Valence bonds for a Heisenberg magnet on an open chain of five sites

Site i has spin sᵢ and spin vector Sᵢ (ħ = 1). Enclose the lowest level E₀ of total spin 1/2, for
  (a) H = S₁·S₂ + S₂·S₃ + S₃·S₄ + S₄·S₅, with all spins 1/2
  (b) H = S₁·S₂ + 3S₂·S₃ + 3S₃·S₄ + S₄·S₅, with all spins 1/2
  (c) H = 3S₁·S₂ + S₂·S₃ + 3S₃·S₄ + 3S₄·S₅, with all spins 1/2
  (d) H = 2S₁·S₂ + S₂·S₃ + S₃·S₄ + 2S₄·S₅, with all spins 1/2

Bounds, including those on percentages, are rounded outwards (lower ones down, upper ones up). Percentages come from the rounded numbers as printed.

(a) Let (i j) be the singlet ↑ᵢ↓ⱼ − ↓ᵢ↑ⱼ, and let the unpaired spin point up. A basis is a = (1 2)(3 4), b = (2 3)(4 5), c = (1 2)(4 5), d = (1 4)(2 3), e = (2 5)(3 4). The operator Tᵢⱼ = ½ − 2Sᵢ·Sⱼ is 1 minus the swap, and crossed bonds reduce by (1 3)(2 4) = (1 2)(3 4) + (1 4)(2 3) and (1 3)↑₂ = (1 2)↑₃ + (2 3)↑₁. It turns a, b, c, d, e into
  T₁₂: 2a, −c, 2c, −a, −a
  T₂₃: −d, 2b, −b, 2d, −b
  T₃₄: 2a, −e, −a, −a, 2e
  T₄₅: −c, 2b, 2c, −b, −b
Here H = 1 + K/2 with K = −T₁₂ − T₂₃ − T₃₄ − T₄₅, and
  Ka = −4a + c + d
  Kb = −4b + c + e
  Kc = a + b − 4c
  Kd = 2a + b − 2d
  Ke = a + 2b − 2e

The characteristic polynomial is x⁵ + 16x⁴ + 94x³ + 248x² + 285x + 112 = (x² + 6x + 7)(x³ + 10x² + 27x + 16). At x = −5.86 − u, x³ + 10x² + 27x + 16 is −(u³ + 7.58u² + 12.8188u + 0.0540…), which has no zero for u ≥ 0, and at x = −5.85 it has the other sign, about 0.073. The factor x² + 6x + 7 first vanishes at −3 − √2 ≈ −4.41. So the lowest root lies between −5.86 and −5.85. Hence −1.93 ≤ E₀ ≤ −1.925. The best single pairing, (2 3)(4 5), has −3/2, so resonance supplies between 22% and 23% of E₀.

(b) Here H = 2 + K/2 with K = −T₁₂ − 3T₂₃ − 3T₃₄ − T₄₅, and
  Ka = −8a + c + 3d
  Kb = −8b + c + 3e
  Kc = 3a + 3b − 4c
  Kd = 4a + b − 6d
  Ke = a + 4b − 6e

The characteristic polynomial is x⁵ + 32x⁴ + 374x³ + 1960x² + 4581x + 3744 = (x² + 14x + 39)(x³ + 18x² + 83x + 96). At x = −11.52 − u, x³ + 18x² + 83x + 96 is −(u³ + 16.56u² + 66.4112u + 0.196…), and at x = −11.51 it is about 0.47. The factor x² + 14x + 39 first vanishes at −7 − √10 ≈ −10.16. So the lowest root lies between −11.52 and −11.51. Hence −3.76 ≤ E₀ ≤ −3.755. The best single pairing, (1 2)(3 4), has −3, so resonance supplies between 20% and 21% of E₀.

(c) Here H = 5/2 + K/2 with K = −3T₁₂ − T₂₃ − 3T₃₄ − 3T₄₅, and
  Ka = −12a + 3c + d
  Kb = −8b + 3c + 3e
  Kc = 3a + b − 12c
  Kd = 6a + 3b − 2d
  Ke = 3a + 4b − 6e

The characteristic polynomial is x⁵ + 40x⁴ + 574x³ + 3552x² + 8757x + 6264. At x = −15.6 − u, it is −(u⁵ + 38u⁴ + 511.6u³ + 2868.96u² + 5694.408u + 5.47…), and at x = −15.59 it is about 51.18. So the lowest root lies between −15.6 and −15.59. Hence −5.3 ≤ E₀ ≤ −5.295. The best single pairing, (1 2)(4 5), has −9/2, so resonance supplies between 15% and 16% of E₀.

(d) Here H = 3/2 + K/2 with K = −2T₁₂ − T₂₃ − T₃₄ − 2T₄₅, and
  Ka = −6a + 2c + d
  Kb = −6b + 2c + e
  Kc = a + b − 8c
  Kd = 3a + 2b − 2d
  Ke = 2a + 3b − 2e

The characteristic polynomial is x⁵ + 24x⁴ + 206x³ + 760x² + 1121x + 528 = (x² + 8x + 11)(x³ + 16x² + 67x + 48). At x = −9.45 − u, x³ + 16x² + 67x + 48 is −(u³ + 12.35u² + 32.5075u + 0.218…), and at x = −9.44 it is about 0.11. The factor x² + 8x + 11 first vanishes at −4 − √5 ≈ −6.24. So the lowest root lies between −9.45 and −9.44. Hence −3.225 ≤ E₀ ≤ −3.22. The best single pairing, (1 2)(4 5), has −3, so resonance supplies between 6.8% and 7.0% of E₀.